Bounds on the magnetization curve of the spin-1 Heisenberg antiferromagnet on a partly triangle-decorated hexaboride net, J = (1, 1, 1/4)

Spins 1 sit on the infinite hexaboride net with an extra site joined to both ends of each bond of one kind. Its 3D cell has nine sites (A1 to A6, B1 to B3), and A6(1,0,0) is A6 shifted by (1,0,0) cells. Each cell's 21 bonds form three symmetry classes:
class 1, J₁ = 1: A1–A2, A1–A3, A1–A4, A1–A5, A2–A3, A2–A5, A2–A6, A3–A4, A3–A6, A4–A5, A4–A6, A5–A6 (original bonds, making octahedra)
class 2, J₂ = 1: A1–A6(1,0,0), A2–A4(0,0,1), A3–A5(0,1,0) (original bonds, making dimers)
class 3, J₃ = 1/4: A1–B3(1,0,0), A2–B1, A3–B2, A4–B1(0,0,−1), A5–B2(0,−1,0), A6–B3 (making three-site paths)
H = Σ J Sᵢ·Sⱼ − h Σ Sᶻᵢ counts each bond once, with ħ = 1. Bound the ground-state energy per site e at every h ≥ 0, and the field h* at which all spins become polarized.

Decimal bounds and ranges are rounded outwards (lower ends down, upper ends up), the cone's coefficient of sin²θ up and its highest h down. Gaps and the trial energy's size come from the rounded bounds.

Let c₁, c₂, c₃ be the mean of ⟨S·S⟩ over each class, and m that of ⟨Sᶻ⟩, which by site letter is m = (2/3)m(A) + (1/3)m(B). Then e = (4/3)c₁ + (1/3)c₂ + (1/6)c₃ − hm. A piece with total spin T has Tᶻ ≤ T, so any rising line under its levels, plotted against T, is an operator inequality in Tᶻ. Averaged over the piece's symmetry copies, it holds for these means in any state. S₁, S₂, … are a piece's spins as listed, and a sum of spins shares its letter with its quantum number.

The bond A1–A2 has levels −2, −1, 1 at T = 0, 1, 2, so c₁ ≥ max[−2, 2m(A) − 2, 4m(A) − 3].
The bond A1–A6(1,0,0) likewise gives c₂ ≥ max[−2, 2m(A) − 2, 4m(A) − 3].
The bond A1–B3(1,0,0) likewise gives c₃ ≥ max[−2, m(A) + m(B) − 2, 2m(A) + 2m(B) − 3].
(a) On the triangle {A1, A2, A5}, T = S₁+S₂+S₃ gives S₁·S₂ + S₁·S₃ + S₂·S₃ = (1/2)T(T+1) − 3. Its lowest level for each T is −3, −2, 0, 3 at T = 0, 1, 2, 3, and Tᶻ averages to 3m(A). So
  3c₁ ≥ max[−3, 3m(A) − 3, 6m(A) − 4, 9m(A) − 6].
(b) The triangle {A1, A6(1,0,0), B3(1,0,0)} has the levels of (a), and Tᶻ averages to 2m(A) + m(B). So
  c₂ + 2c₃ ≥ max[−3, 2m(A) + m(B) − 3, 4m(A) + 2m(B) − 4, 6m(A) + 3m(B) − 6].
(c) On the 5-site piece {A1, A6(1,0,0), A3, A2, A4}, K = S₄+S₅, L = S₃+K, M = S₂+L and T = S₁+M give 2S₁·M + S₃·K = T(T+1) − M(M+1) + (1/2)L(L+1) − (1/2)K(K+1) − 3. Its lowest level for each T is −7, −9, −9, −8, 0, 10 at T = 0, 1, 2, 3, 4, 5, and Tᶻ averages to 5m(A). So
  8c₁ + 2c₂ ≥ max[−9, 5m(A) − 11, 40m(A) − 32, 50m(A) − 40].

Minimizing e under these, with c₁ ≤ 1, c₂ ≤ 1, c₃ ≤ 1, |m(A)| ≤ 1 and |m(B)| ≤ 1, gives a broken line:
h | optimal c₁, c₂, c₃ | optimal m(A), m(B) | e ≥
0 to 1/4 | −1, −1/2, −5/4 | 0, 0 | −41/24
1/4 to 1 | −1, −1/2, −3/4 | 0, 1 | −13/8 − (1/3)h
1 to 13/4 | −3/4, −3/2, 1/4 | 1/4, 1 | −35/24 − (1/2)h
13/4 to 21/4 | −2/3, −4/3, 1/3 | 1/3, 1 | −23/18 − (5/9)h
21/4 to 25/4 | −1/3, −1, 1/2 | 1/2, 1 | −25/36 − (2/3)h
25/4 to 33/4 | 0, −1/3, 2/3 | 2/3, 1 | −(7/9)h
above 33/4 | 1, 1, 1 | 1, 1 | 11/6 − h
As e is concave in h, and its slope is at least −1, only the corners need proof, each by a positive combination of the inequalities. For example:
  h = 0: e = (1/3)c₁ + (1/12)(c₂ + 2c₃) + (1/4)(4c₁ + c₂) ≥ −1/3 − 1/4 − 9/8 = −41/24
  h = 13/4: e = (11/12)(−m(B)) + (1/4)(c₂ − 2m(A)) + (4/3)(c₁ − m(A)) + (1/12)(c₂ + 2c₃ − 4m(A) − 2m(B)) ≥ −11/12 − 1/2 − 4/3 − 1/3 = −37/12
  h = 33/4: e = (5/2)(−m(B)) + (1/4)(c₂ − 4m(A)) + (4/3)(c₁ − 3m(A)) + (1/12)(c₂ + 2c₃ − 6m(A) − 3m(B)) ≥ −5/2 − 3/4 − 8/3 − 1/2 = −77/12

Trial states give upper bounds. In the cone state the spins have azimuth 0° at A1, 120° at A2, 240° at A3, 120° at A4, 240° at A5, 0° at A6, 30° at B1, 150° at B2, 105° at B3, advancing by 165°, 165° and 165° per cell along the axes, and one polar angle θ. So e ≤ −1.0102 sin²θ + (11/6) cos²θ − h cos θ, which is least at cos θ ≈ 0.1758 h, up to 1.
State 1 has each class-2 bond at its lowest level with T = Tᶻ = 1, and the other spins up: c₁ = 1/4, c₂ = −1, c₃ = 1/2 and m = 2/3, so e ≤ 1/12 − (2/3)h.
State 2 has all spins up: c₁ = 1, c₂ = 1, c₃ = 1 and m = 1, so e ≤ 11/6 − h.

The pieces are added one at a time below. Gaps are relative to 1.010, the size of the trial energy at h = 0. The last column is what the inequalities allow once e is at most the trial energy, before that is rounded.
h | e ≥ from bonds | with (a) | with (b) | with (c) | e ≤ | gap | m over its saturated value
0 | −3.667 | −2.334 | −2.084 | −1.709 | −1.010 (cone) | 69% | ≤ 0.61
2 | −4.167 | −2.834 | −2.667 | −2.459 | −1.361 (cone) | 109% | ≤ 0.81
4 | −4.834 | −3.612 | −3.500 | −3.500 | −2.583 (state 1) | 91% | 0.23 to 0.91
6 | −5.667 | −4.778 | −4.695 | −4.695 | −4.166 (state 2) | 52% | 0.44 to 1.00
8 | −7.000 | −6.278 | −6.223 | −6.223 | −6.166 (state 2) | 5.6% | 0.74 to 1.00

Above h = 33/4 the lower bound equals the polarized state's energy, so h* ≤ 33/4 = 8.25. The cone is lower than that state up to h = 5.687. Small tilts εu, with u = 1, 0, −1, 0, −1, 1, 0, 0, 0 on A1, A2, A3, A4, A5, A6, B1, B2, B3 and reversed with each step along the first or second axis, do better. As Σ(uᵢ − uⱼ)² is 24, 8 and 4 by class, they change a cell's energy by ε²/2 times hΣSᵢuᵢ² − ΣJSᵢSⱼ(uᵢ − uⱼ)² = 4h − 33, which is negative for h < 33/4. So h* = 33/4 exactly.